Ground-space overlaps and the gap of a spin-1 chain with a polarized valence bond

On an infinite chain with the spin-1 states |+⟩, |0⟩, |−⟩, Ω has amplitudes ⋯A(s₁)A(s₂)⋯, where
A(+) = [[0,10], [0,0]]
A(0) = [[1,0], [0,−2]]
A(−) = [[0,0], [−1,0]]
In H = Σhᵢ, each h projects 2 adjacent sites on the kernel of their density matrix in Ω. Bound the bulk gap Δ.

All bounds are rounded outwards (lower ones down, upper ones up). Percentages come from the printed bounds.

The entries of A(s₁)A(s₂) give the 2-site states that occur in Ω:
(1,1): −10|+−⟩ + |00⟩
(1,2): −20|+0⟩ + 10|0+⟩
(2,1): 2|0−⟩ − |−0⟩
(2,2): 4|00⟩ − 10|−+⟩
They span 4 of 9 dimensions. Products of length 2 span all 2×2 matrices and 3 sites have exactly 4 zero-energy states. So on any longer stretch those differ only by their end indices, and Ω is the infinite chain's only one.

Lower bounds. Let εₘ be the least nonzero level of m consecutive terms with open ends. Terms more than 1 apart commute, so their products are ≥ 0, and ‖h‖ ≤ 1. Squaring the block and adding its translates, as Knabe did, then gives Δ ≥ (mεₘ − 1)/(m − 1), which no length below makes positive. Gosset and Mozgunov's weights j(m + 1 − j) on the terms give (28/27)(ε₆ − 3/28) at m = 6. A semidefinite program also finds a γ for which H² − γH splits into positive m-term pieces and positive distant products, so Δ ≥ γ.
m | largest matrix | εₘ ≥ | Gosset–Mozgunov | unknowns in the program | γ | seconds
2 | 7 | 0.3342 | none | 5 | fails (≈ −0.052) | 0.01
3 | 19 | 0.2651 | none | 59 | 0.0840 | 0.04
4 | 51 | 0.2054 | 0.00642 | 525 | 0.0962 | 0.2
5 | 141 | 0.1804 | 0.0410 | 4407 | 0.09717 | 14
6 | 393 | 0.1585 | 0.0532 | – | not run | 0.2

The transfer map E(X) = ΣA(s)XA(s)ᵀ is [[1,100], [1,4]] on X₁₁,X₂₂ and −2 on X₁₂ (likewise transposed). From (x + 2)²(x² − 5x − 96) = 0 its top eigenvalue is λ = (5 + √409)/2, with left eigenvector L = diag(1, 11.61) and right R = diag(1, 0.1161). The next in modulus is −7.61, so the correlation length is 1.98.

Inner products of n-site ground states are entries of Eⁿ, here block by block:
E²: [[101,500], [5,116]]; 4
E³: [[601,12100], [121,964]]; −8
They fix δ = ‖G_XY G_YZ − G_XYZ‖, where G projects on the zero-energy states of adjacent stretches X, Y, Z. Following Fannes, Nachtergaele and Werner, cover the chain by blocks XY of m terms, s = |X| = |Z| sites apart. Each is at least εₘ(1 − G), and those projectors add up to an operator with gap at least 1 − 2δ. Averaging over the s placements gives Δ ≥ (s/m)εₘ(1 − 2δ):
2+1+2 sites: δ ≤ 0.667, no bound
2+2+2 sites: δ ≤ 0.338, Δ ≥ (2/3)·0.2651·0.324 ≥ 0.0572
3+2+3 sites: δ ≤ 0.367, Δ ≥ (3/4)·0.2054·0.266 ≥ 0.0409
3+3+3 sites: δ ≤ 0.228, Δ ≥ (3/5)·0.1804·0.544 ≥ 0.0588
4+3+4 sites: δ ≤ 0.228, Δ ≥ (4/6)·0.1585·0.544 ≥ 0.0574
Nachtergaele's martingale method instead sorts an excitation by the leftmost site Z at which it leaves the ground space. If YZ has n sites and m terms, X is infinite and δ√n < 1, then Δ ≥ εₘ(1 − δ√n)²/m:
∞+2+1 sites: δ ≤ 0.34, δ√3 ≤ 0.589, Δ ≥ 0.3342·0.411²/2 ≥ 0.0282
∞+3+1 sites: δ ≤ 0.213, δ√4 ≤ 0.426, Δ ≥ 0.2651·0.574²/3 ≥ 0.0291
∞+4+1 sites: δ ≤ 0.124, δ√5 ≤ 0.278, Δ ≥ 0.2054·0.722²/4 ≥ 0.0267
∞+5+1 sites: δ ≤ 0.076, δ√6 ≤ 0.187, Δ ≥ 0.1804·0.813²/5 ≥ 0.0238
∞+6+1 sites: δ ≤ 0.0454, δ√7 ≤ 0.121, Δ ≥ 0.1585·0.879²/6 ≥ 0.0204

One site has density matrix [[0.392,0,0], [0,0.216,0], [0,0,0.392]]. A single mode Σₓe^(ikx)(Oₓ − ⟨O⟩)Ω is orthogonal to Ω, so Δ is at most its energy f/S, where f and S are the Fourier sums over all x of ⟨O₀†HOₓ⟩ and of the connected Cₓ = ⟨O₀†Oₓ⟩. Cₓ and S come from unrounded values. Leaving out each O that repeats a bound:
O | ⟨O⟩ | C₀, C₁, C₂ | f | k | S | Δ ≤
Sᶻ | 0 | 0.784, −0.629, 0.379 | 0.203 − 0.203 cos k | π | 3.96 | 0.103
|+⟩⟨+| | 0.392 | 0.238, −0.154, 0.0928 | 0.101 − 0.0497 cos k | π | 1.01 | 0.150
|+⟩⟨0| | 0 | 0.216, −0.0622, 0.00986 | 0.2212 − 0.08025 cos k | π | 0.3637 | 0.829
|+⟩⟨−| | 0 | 0.392, 0, 0 | 0.734 − 0.0497 cos k | 0 | 0.392 | 1.75
|0⟩⟨+| | 0 | 0.392, −0.0622, 0.00986 | 0.475 − 0.106 cos k | π | 0.540 | 1.08
|0⟩⟨0| | 0.216 | 0.169, 0.0138, −0.00835 | 0.203 + 0.00383 cos k | 0 | 0.187 | 1.11
Optimizing a plane wave of one tensor that replaces the A's on 1, 2, 3, 4, 5 sites (8, 24, 72, 216, 648 parameters, 2 s) gives Δ ≤ 0.1026, 0.09788, 0.09776, 0.09774, 0.09773 at k = π.

So 0.09717 ≤ Δ ≤ 0.09773, a width of 0.57% of the upper bound. Overlapping blocks reach 60% of the upper bound, and the martingale method 30%.